Ground state of a quantum tree with six Dirichlet ends

The wires are AB, AD, BC, CE, DF, FG, GH, AO, BO, CO, DO, FO, GO of length 1. On each, the Hamiltonian is −d²/dx². At an end marked O, ψ = 0. At the vertices A to H, ψ is continuous and its outgoing slopes add up to zero. Bound the lowest level λ₁.

Bounds are rounded outwards (lower ones down, upper ones up), and the tabulated energies are rounded up. Gaps come from the printed bounds.

The total length is 13, and cutting CE or GH would isolate a part from O, so rearrangement onto an interval with one free end gives λ₁ ≥ π²/676 ≥ 0.0146.

The torsion function w solves −w″ = 1. Its vertex values, named after the vertices, obey Σ(own − neighbour's)/ℓ = Σℓ/2, summed over a vertex's wires, of lengths ℓ:

6A − 2B − 2D = 3
−2A + 6B − 2C = 3
−2B + 6C − 2E = 3
−2A + 6D − 2F = 3
−2C + 2E = 1
−2D + 6F − 2G = 3
−2F + 6G − 2H = 3
−2G + 2H = 1

So (A, B, C, D, E, F, G, H) = (25, 26, 29, 25, 37, 26, 29, 37)/16.

wire | ℓ | w, with x from the first end | maximum | ∫w | ∫w²
AB | 1 | 25/16 + 9x/16 − x²/2 | 1.721 at x = 9/16 | 1.677 | 2.814
AD | 1 | 25/16 + x/2 − x²/2 | 27/16 at x = 1/2 | 79/48 | 2.710
BC | 1 | 13/8 + 11x/16 − x²/2 | 1.861 at x = 11/16 | 1.802 | 3.252
CE | 1 | 29/16 + x − x²/2 | 37/16 at E | 103/48 | 4.627
DF | 1 | 25/16 + 9x/16 − x²/2 | 1.721 at x = 9/16 | 1.677 | 2.814
FG | 1 | 13/8 + 11x/16 − x²/2 | 1.861 at x = 11/16 | 1.802 | 3.252
GH | 1 | 29/16 + x − x²/2 | 37/16 at H | 103/48 | 4.627
AO | 1 | 25/16 − 17x/16 − x²/2 | 25/16 at A | 0.865 | 0.952
BO | 1 | 13/8 − 9x/8 − x²/2 | 13/8 at B | 43/48 | 1.024
CO | 1 | 29/16 − 21x/16 − x²/2 | 29/16 at C | 0.990 | 1.254
DO | 1 | 25/16 − 17x/16 − x²/2 | 25/16 at D | 0.865 | 0.952
FO | 1 | 13/8 − 9x/8 − x²/2 | 13/8 at F | 43/48 | 1.024
GO | 1 | 29/16 − 21x/16 − x²/2 | 29/16 at G | 0.990 | 1.254

For a positive function, the least value of −w″/w is a lower bound (Barta), so λ₁ ≥ 1/max w ≥ 0.4324. As a trial state, w gives λ₁ ≤ ∫w/∫w² ≈ 18.40/30.56, at most 0.6021.

A bound on λ₂ comes from the trace of the Green function. Between vertices it is the inverse R of the conductance matrix, and 144R has the lower triangle

A: 65
B: 26 68
C: 13 34 89
D: 25 10 5 65
E: 13 34 89 5 233
F: 10 4 2 26 2 68
G: 5 2 1 13 1 34 89
H: 5 2 1 13 1 34 89 233

Setting ψ = 0 at all vertices lowers no level, and reduces Σ1/λₙ by T = Σℓ(Rᵤᵤ + Rᵤᵥ + Rᵥᵥ)/3 = (159 + 155 + 191 + 411 + 159 + 191 + 411 + 65 + 68 + 89 + 65 + 68 + 89)/432 = 707/144. It leaves the lowest levels π² and π². So 1/λ₁ ≤ T + 1/π², or λ₁ ≥ 0.1995, and 1/λ₂ ≤ T + 2/π² − 1/0.6021, or λ₂ ≥ 0.289. That fails to clear 0.6021.

Grounding one more vertex (ψ = 0 there) gives a lowest level of at most λ₂. The new torsion function peaks at 57/26 for A, 77/34 for B, 2.292 for C, 57/26 for D, 2.303 for E, 77/34 for F, 2.292 for G and 2.303 for H. With A grounded it has B = 1, C = 3/2, D = 25/26, E = 2, F = 18/13, G = 22/13, H = 57/26 and peaks at H, so Barta gives λ₂ ≥ 0.456.

With more digits, the energy of w is 18.396/30.558 ≈ 0.6020, and its variance is 13/30.558 − 0.6020² ≈ 0.0630. Temple's inequality needs λ₂ above that energy, so 0.456 is of no use with w. Each further step solves −v″ = w and replaces w by v. The table gives its energy and variance, and Temple's bound both with λ₂ ≥ 0.456 and with λ₂ ≥ 0.671, which an exact count of levels proves.

step | upper | variance | lower, with 0.456 | with 0.671 | smaller gap/upper | time so far
1 | 0.6021 | 0.0630 | no bound | no bound | – | <1 ms
2 | 0.5908 | 0.00155 | no bound | 0.5714 | 3.3% | 2 ms
3 | 0.58902 | 0.00034 | no bound | 0.5848 | 0.72% | 3 ms
4 | 0.58860 | 8.2×10⁻⁵ | no bound | 0.58760 | 0.17% | 4 ms

With the bound on λ₂ at 1.14 times the last energy, this converges slowly. On a wire of length ℓ, a solution of energy k² is fixed by its end values, which allows an exact count. The number of levels below k² is Σ⌊kℓ/π⌋ plus the number of negative Gaussian pivots of the vertex matrix with diagonal Σ cot kℓ and off-diagonals −1/sin kℓ.

Here every kℓ is below π, so only the pivots count.

k | pivots, A to H | count
0.7671 | 3.11, 2.44, 2.26, 2.19, 0.091, 1.87, 2.00, 9.4×10⁻⁵ | 0
0.7672 | 3.11, 2.44, 2.26, 2.19, 0.091, 1.87, 2.00, −0.00074 | 1

The count alone gives 0.58844 ≤ λ₁ ≤ 0.58860.